Lehmann's bounds on two ¹A₁ levels of LiH₄⁵⁺ (regular pentagon, R = 1.5 bohr)

Two electrons move in the continuum around fixed nuclei: Li, H(1), H(2), H(3) and H(4) go round a regular pentagon of side R, where R = 1.5. In atomic units Ĥ = h₁ + h₂ + 1/r₁₂, with h = −∇²/2 − 3/r_Li − 1/r_H(1) − 1/r_H(2) − 1/r_H(3) − 1/r_H(4). Energies omit the nuclear repulsion, 3·1/1.5 + 2·3/1.5 + 3·1/2.427 + 2·3/2.427 ≈ 9.708. The point group is C2v, with Li at (0, 0, 0.91), H(1) at (0, 1.21, 0.03) and H(2) at (0, 0.75, −1.40) and the others placed by symmetry. In the sector ¹A₁ (totally symmetric), the levels are E₀ ≤ E₁ ≤ …, with each multiplet counted once. Enclose the lowest few together.

Energy bounds are rounded outwards (lower ones and ρ down, upper ones up), and certified gaps are rounded up. The height above E₀ and its percentage come from the printed bounds.

The states of h below −1.13 are counted by the eigenvalues above 1 of its Birman–Schwinger kernel. Expanding that in 1925 Sturmians, with a bound on the rest, shows that eigenvalue number 29 is at most 0.985, so there are only 28: 12×a₁ + 7×b₂ + 6×b₁ + 3×a₂. Gaussian orbitals |i⟩ approximate those, and 2×b₂ + 2×b₁ + 4×a₁ + a₂ more allow for correlation. Bounds on their residuals prove h ≥ Σ eᵢ|i⟩⟨i| − 1.13(1 − P), where P projects on all 37. These are the main ones used below, with their radius about the centre of charge, their mean inverse distance from each kind of centre (which shows where they sit) and their e:

orbital | √⟨r²⟩ | ⟨1/r_Li⟩ | ⟨1/r_H(1)⟩ | ⟨1/r_H(2)⟩ | e
1a₁ | 1.04 | 2.97 | 0.68 | 0.42 | −6.687
2a₁ | 1.33 | 0.78 | 0.79 | 0.79 | −3.998
3a₁ | 1.8 | 0.66 | 0.68 | 0.85 | −2.964
4a₁ | 2.0 | 0.84 | 0.54 | 0.39 | −2.701
5a₁ | 2.1 | 0.63 | 0.61 | 0.46 | −2.242
6a₁ | 2.6 | 0.48 | 0.44 | 0.44 | −1.993
7a₁ | 2.6 | 0.48 | 0.46 | 0.53 | −1.701

Without repulsion a configuration has its bare energy, the sum of its e. A state with an electron outside P is only known to lie above −6.687 − 1.13 = −7.817, a ceiling on every bound from these orbitals. Bazley's projection restores part of the repulsion: by Cauchy–Schwarz, 1/r₁₂ is at least the operator that is (Q r₁₂ Q)⁻¹ on a set Q of configurations and 0 elsewhere, so that replacement lowers every level.

Alone in Q, a configuration is lifted by 1/⟨r₁₂⟩, which is less than its true ⟨1/r₁₂⟩, while the others stay at their bare energies. The lowest few are:

sector | configuration | bare | ⟨r₁₂⟩ | bare + 1/⟨r₁₂⟩ | ⟨1/r₁₂⟩
¹A₁ | (1a₁)² | −6.687 − 6.687 = −13.374 | 0.7386 | −12.02 | 1.86
¹A₁ | 1a₁ 2a₁ | −6.687 − 3.998 = −10.685 | 1.737 | −10.11 | 0.774
¹A₁ | 1a₁ 3a₁ | −6.687 − 2.964 = −9.651 | 2.152 | −9.19 | 0.641
¹A₁ | 1a₁ 4a₁ | −6.687 − 2.701 = −9.388 | 1.646 | −8.78 | 0.847
¹A₁ | 1a₁ 5a₁ | −6.687 − 2.242 = −8.929 | 2.111 | −8.46 | 0.605
¹A₁ | 1a₁ 6a₁ | −6.687 − 1.993 = −8.680 | 2.622 | −8.30 | 0.474
¹A₁ | 1a₁ 7a₁ | −6.687 − 1.701 = −8.388 | 2.895 | −8.04 | 0.475

That projection supplies a ρ ≤ Eₙ. Take the lowest n Ritz functions ψ of K correlated Gaussians, with upper bounds λ and residuals r = (Ĥ − λ)ψ. If their matrix of (Ĥ − x)(Ĥ − ρ) has k negative eigenvalues, then at least k levels lie between x and ρ, so Eₙ₋ₖ > x. That is Lehmann's bound. Even with half its kinetic energy, h is certified to stay above −12.9. So with T the electrons' kinetic energy and any s > 0, Ĥ + c ≥ (T + s)/2 for c = 25.8 + s/2. Dividing the product by Ĥ + c gives a weighted bound, in which (ρ + c)μ takes the place of ‖r‖² when x is near λ, for a certified μ ≥ 2⟨r|(T + s)⁻¹|r⟩. For comparison, "one by one" estimates the gap from applying that to single functions from the top down, each taking as its ρ the better of the result for the level above and Bazley's bound on it.

¹A₁ has 16·17/2 (a₁⊗a₁) + 9·10/2 (b₂⊗b₂) + 8·9/2 (b₁⊗b₁) + 4·5/2 (a₂⊗a₂) = 227 configurations. With Q made from the lowest orbitals:

orbitals | size of Q | E₀ ≥ | E₁ ≥ | E₂ ≥
1 | 1 | −12.021 | −10.685 | −9.651
2 | 3 | −11.997 | −10.084 | −9.651
3 | 4 | −11.995 | −10.082 | −9.651
4 | 5 | −11.993 | −10.081 | −9.651
6 | 12 | −11.963 | −10.054 | −9.121
9 | 21 | −11.950 | −10.047 | −9.119
13 | 35 | −11.946 | −10.043 | −9.119
28 | 133 | −11.930 | −10.035 | −9.094
32 | 175 | −11.906 | −10.023 | −9.065
37 | 227 | −11.822 | −10.012 | −9.052

Take n = 2, ρ = −9.052, s = 5 and c = 28.3. In brackets is each Ritz value's gap to its weighted lower bound, with both rounded outwards:

K | λ₀ | λ₁ | seconds
8 | −11.595 (1.115) | −9.905 (2.242) | 0.5
16 | −11.657 (0.189) | −9.945 (0.841) | 1.2
32 | −11.667 (0.041) | −9.967 (0.202) | 3.1
64 | −11.6690 (0.0057) | −9.971 (0.029) | 9.4
128 | −11.66934 (0.00064) | −9.9717 (0.0039) | 32
256 | −11.669374 (0.000078) | −9.97179 (0.00049) | 130

At K = 256, the certified gaps compare with the estimates from the matrix's diagonal alone:

level | ‖r‖²/(ρ − λ) | unweighted gap | μ(ρ + c)/(ρ − λ) | weighted gap | one by one
E₀ | 0.517/2.617374 ≈ 0.20 | 0.20 | 1.04×10⁻⁵·19.248/2.617374 ≈ 7.6×10⁻⁵ | 0.000078 | 0.00011
E₁ | 0.411/0.91979 ≈ 0.45 | 0.45 | 2.27×10⁻⁵·19.248/0.91979 ≈ 0.00048 | 0.00049 | 0.00048

level | leading configurations (uncertified) | best enclosure | height above E₀
E₀ | (1a₁)² 95% | [−11.669452, −11.669374] | —
E₁ | 1a₁ 2a₁ 90%, 1a₁ 3a₁ 6% | [−9.97228, −9.97179] | [1.697094, 1.697662] (±0.017%)